Two qubits with Heisenberg exchange, and one mode with anisotropic coupling

With Pauli matrices X, Y, Z and an untruncated oscillator a, in units of a's quantum,
H = 1.5(Z₁ + Z₂) + 0.25(X₁X₂ + Y₁Y₂ + Z₁Z₂) + a†a + [(X₁ + X₂ + 0.5i(Y₁ + Y₂))a† + h.c.].
Bound the ground energy E from below, by sums of squares and by constraints on the ground state's moments.

Bounds are rounded outwards (lower ones down, upper ones up). Gaps and percentages come from the printed numbers, unless stated otherwise.

H is real and commutes with Z₁Z₂(−1)^(a†a) and the relabelling (2 → 1, 1 → 2). A Ritz state with up to 20 quanta gives E ≤ −4.52716, which is S ≈ 1.78 below the uncoupled level at −2.750. Dropping the square A†A with A = X₁ + X₂ + 0.5i(Y₁ + Y₂) + a leaves −2.5 + 2.5(Z₁ + Z₂) − 1.75X₁X₂ − 0.25(Y₁Y₂ − Z₁Z₂), so E ≥ −7.4702, a gap of 1.7 S.

Any other squares A†A may be dropped too, if what remains acts on the qubits alone. Letting A combine a, a† and qubit operators of the same symmetry gives −4.9291, closing 86% of that gap. Further terms in A, the best pair first, with the runners-up in brackets:
X₁X₂a and X₁X₂a†: −4.7205, 93% closed (in their place, the pair with Z₁Z₂a would reach about −4.7956 and that with Y₁Y₂a −4.8334).
Y₁Y₂a and Y₁Y₂a†: −4.6895, 94% closed (in their place, the pair with Z₁Z₂a would reach about −4.6895 and that with (Z₁a + Z₂a) −4.7205).
(Z₁a + Z₂a) and (Z₁a† + Z₂a†): −4.5655, 99% closed (in their place, the pair with (i(X₁Y₂a + Y₁X₂a)) would reach about −4.5655 and that with Z₁Z₂a −4.6895).

Pruned and rounded, such a certificate is H = R + Σ Qᵢⱼvᵢ†vⱼ, with Q positive semidefinite and given by its lower triangle:
v = (X₁ + X₂, i(Y₁ + Y₂), X₁Z₂ + Z₁X₂, i(Y₁Z₂ + Z₁Y₂), a, a†, X₁X₂a, X₁X₂a†),
Q = [1.043; −0.345, 0.316; 0.345, −0.182, 0.316; −0.067, 0.03, −0.03, 0.005; 0.33, −0.004, 0.004, −0.015, 0.187; 0.17, −0.254, −0.004, −0.015, 0, 0.313; 0.33, −0.004, 0.004, −0.015, 0.187, 0, 0.187; 0.17, 0.004, 0.254, −0.015, 0, −0.187, 0, 0.313].
Expanding reproduces H's terms with oscillators, here up to adjoints and relabelling:
X₁a: 0.33 + 0.17 + 0.33 + 0.17 = 1
iY₁a: 0.004 − 0.254 + 0.004 − 0.254 = −0.5
a†a: 0.187 + 0.313 + 0.187 + 0.313 = 1
X₁Z₂a: 0.004 − 0.004 + 0.004 − 0.004 = 0
iY₁Z₂a: 0.015 − 0.015 + 0.015 − 0.015 = 0
X₁X₂a†a: 2·0.187 − 2·0.187 = 0
What remains is R = −3.986 − 0.744X₁X₂ − 0.746(Y₁Y₂ + Z₁Z₂), whose lowest eigenvalue gives E ≥ −4.734. This short version closes 93% of the first gap.

Allowing every A that is linear in the oscillator is the same as minimizing ⟨H⟩ over moments of degree 2 with all ⟨A†A⟩ ≥ 0, and gives −4.5655. An eigenstate also has ⟨[H, O]⟩ = 0, which that optimum violates. Of the most violated cases, these four gain most, with shares from unrounded bounds:
[H, X₁Z₂a] = −Z₂ − 0.5(X₁X₂ − Z₁Z₂) − iX₁Y₂ + 0.5i(Y₁a − Y₂a) − X₁Z₂a + 3iY₁Z₂a + X₁X₂a² − X₁X₂a†a − Z₁Z₂a² + Z₁Z₂a†a − 2i(X₁Y₂a² + X₁Y₂a†a) has the mean −0.43. Imposed alone, it closes 8.3% of what is left.
[H, iY₁a] = 0.5 − Z₁ − iY₁X₂ + 0.5Y₁Y₂ + 3X₁a − iY₁a + 0.5(X₁Z₂a − Z₁X₂a) − 2(Z₁a² + Z₁a†a) has the mean 0.45. Imposed alone, it closes 1.3% of what is left.
[H, X₁a] = −1 + 0.5Z₁ − X₁X₂ − 0.5iX₁Y₂ − X₁a + 3iY₁a + 0.5i(Y₁Z₂a − Z₁Y₂a) − Z₁a² + Z₁a†a has the mean 0.16. Imposed alone, it closes under 1% of what is left.
[H, iY₁Z₂a] = 0.5Z₂ − 0.5iY₁X₂ + Y₁Y₂ − Z₁Z₂ + 0.5(X₁a − X₂a) + 3X₁Z₂a − iY₁Z₂a + i(Y₁X₂a² − Y₁X₂a†a) + 2(Y₁Y₂a² + Y₁Y₂a†a − Z₁Z₂a² − Z₁Z₂a†a) has the mean −0.071. Imposed alone, it closes under 1% of what is left.
A ground state has ⟨O†[H, O]⟩ ≥ 0 as well, since O cannot lower its energy. One case limits the fourth moment:
O = a²: ⟨2(X₁a†²a + X₂a†²a) + i(Y₁a†²a + Y₂a†²a) + 2a†²a²⟩ ≤ 0.

In the table O runs over the products whose commutator fits the degree, and ⟨Oᵢ†[H, Oⱼ]⟩ is a positive matrix.
constraints | moments | lower bound | gap/S | time
degree 2: squares | 19 | −4.5655 | 0.022 | 9 ms
and [H, O] | 19 | −4.5537 | 0.015 | 9 ms
and O†[H, O] | 19 | −4.5537 | 0.015 | 20 ms
degree 4: squares alone | 44 | −4.5655 | 0.022 | 20 ms
and O†[H, O] for O = a² | 44 | −4.5598 | 0.018 | 20 ms
and [H, O] | 44 | −4.5407 | 0.0076 | 30 ms
and O†[H, O] | 44 | −4.52803* | 4.9e-4 | 90 ms
*Proved, but the solver was too inaccurate to tell whether these constraints give more.
Squares of degree 4 alone gain nothing, as their quartic terms cannot cancel. The solver's residuals are bounded with the ground state's ‖aᵏψ‖ ≤ 3ᵏ, which follows from taking those powers for O. Maximizing ⟨H⟩ under the last row's constraints gives E ≤ −4.507 with no trial state.

With ⟨H⟩ held below the Ritz bound, the sixth row encloses these moments of the equal mixture of ground states:
moment | first row's optimum (uncertified) | proved
⟨Z₁⟩ | −0.452 | [−0.48, −0.42]
⟨X₁X₂⟩ | 0.761 | [0.71, 0.78]
⟨Y₁Y₂⟩ | 0.016 | [0.026, 0.036]
⟨Z₁Z₂⟩ | 0.223 | [0.19, 0.26]
⟨X₁a⟩ | −1.522 | [−1.60, −1.42]
⟨iY₁a⟩ | 0.125 | [0.11, 0.13]
⟨a²⟩ | 2.918 | [2.71, 3.09]
⟨a†a⟩ | 2.880 | [2.57, 3.12]